Temple and Schur bounds for Fe₅ as a four-armed star

Sites 1, 2, 3, 5 are Fe²⁺ (s = 2); site 4 is Fe³⁺ (s = 5/2). H = Σ J Sᵢ·Sⱼ over 4 bonds (model values, cm⁻¹):
J = 10 on 1–3
J = 9 on 1–5
J = 8 on 1–2
J = 6 on 1–4
Bound E(S), the lowest energy of total spin S, and find the ground state's spin.

Bounds are rounded outwards (lower ones down, upper ones up), and the squared elements w and the terms of Schur's sum are rounded up. Errors and differences come from the printed numbers.

With S(…) summing spins, H is H₀ = 8 S₁·S(2,3,4,5) plus V = 2 S₁·S₃ − 2 S₁·S₄ + S₁·S₅. If S(2,5), S(2,4,5) and S(2,3,4,5) have spins a, b and c, H₀ has Kambe's levels ε = −4 c(c+1) + 4 S(S+1) − 24. Piece by piece,
  S₁·S(3,5) ≥ −2×(4 + 1) = −10
  S₁·S₃ ≥ −2×(2 + 1) = −6
  −2 S₁·S₄ ≥ −2×2×(5/2) = −10
Pairs in several pieces get their full J: 2×1 = 2 on 1–3. So V ≥ −10 − 6 − 10 = −26.

By Weyl, a sector's nth level is at least its nth ε − 26; ρ is this bound for n = 2. Its first Kambe state has ⟨H⟩ = η ≥ E, where each bond of V adds J × projection factors × the dot product of the groups it joins. V's squared elements w to other states follow from 6j symbols, and only nonzero ones are listed. Temple gives E ≥ η − Σw/(ρ − η) if η < ρ. The Schur complement gives E ≥ L if L < ρ and Σ w/(ε − 26 − L) ≤ η − L.

S = 13/2, 35 multiplets: (a, b, c) = (4, 13/2, 17/2) at ε = −152, (3, 11/2, 15/2) at −84, (4, 11/2, 15/2) at −84, (4, 13/2, 15/2) at −84, …
  η = −152 + 2×(4/17)×(−19) − 2×(5/17)×(−19) + 1×(4/17)×(−19) = −2622/17, between −154.2353 and −154.2352, and ρ = −110.
  To (3, 11/2, 15/2) at −84: w < 1.721
  To (4, 11/2, 15/2) at −84: w = (−2×2 − 1)²×45/68 < 16.55
  To (4, 13/2, 15/2) at −84: w = (13×2 + 5×2 − 4×1)²×9/578 < 15.95
  Temple: E ≥ −154.2353 − 34.221/44.2352 ≥ −155.009.
  Schur: L = −154.996 works, as 1.721/44.996 + 16.55/44.996 + 15.95/44.996 ≤ 0.0383 + 0.3679 + 0.3545 = 0.7607 ≤ 0.7607.

S = 11/2, 52 multiplets: (a, b, c) = (3, 11/2, 15/2) at ε = −136, (4, 11/2, 15/2) at −136, (4, 13/2, 15/2) at −136, (2, 9/2, 13/2) at −76, …
  η = −136 + 2×(4/15)×(−17) − 2×(1/3)×(−17) + 1×(1/5)×(−17) = −2057/15, between −137.1334 and −137.1333. The lowest ε is degenerate, so Weyl's E ≥ −162 stands.

S = 9/2, 67 multiplets: (a, b, c) = (2, 9/2, 13/2) at ε = −120, (3, 9/2, 13/2) at −120, (4, 9/2, 13/2) at −120, (3, 11/2, 13/2) at −120, …
  η = −120 + 2×(4/13)×(−15) − 2×(5/13)×(−15) + 1×(2/13)×(−15) = −120. The lowest ε is degenerate, so Weyl's E ≥ −146 stands.

Diagonalization certifies −154.73818 ≤ E(13/2) ≤ −154.73817. Errors from that upper end, relative to η − E ≈ −154.2352 + 154.73817 = 0.50297, with Schur and Ritz keeping the lowest Kambe states exactly:
  Weyl: ≥ −178 (4625%)
  Temple: ≥ −155.009 (54%)
  1 state: ≥ −154.996 (51%), ≤ −154.2352 (100%)
  4 states: ≥ −154.7396 (0.28%), ≤ −154.7323 (1.2%)
  10 states: ≥ −154.73818 (<0.01%), ≤ −154.73813 (<0.01%)

For other spins Weyl gives E(7/2) ≥ −130 from (1, 7/2, 11/2), E(15/2) ≥ −118 from (4, 13/2, 17/2), E(5/2) ≥ −114 from (0, 5/2, 9/2), and no less for the rest. That leaves S = 11/2 and 13/2 open. With every sector diagonalized, E(13/2) ≤ −154.73817 and any other spin has E ≥ −141.8165, so 13/2 is lowest, by at least 12.92167 cm⁻¹.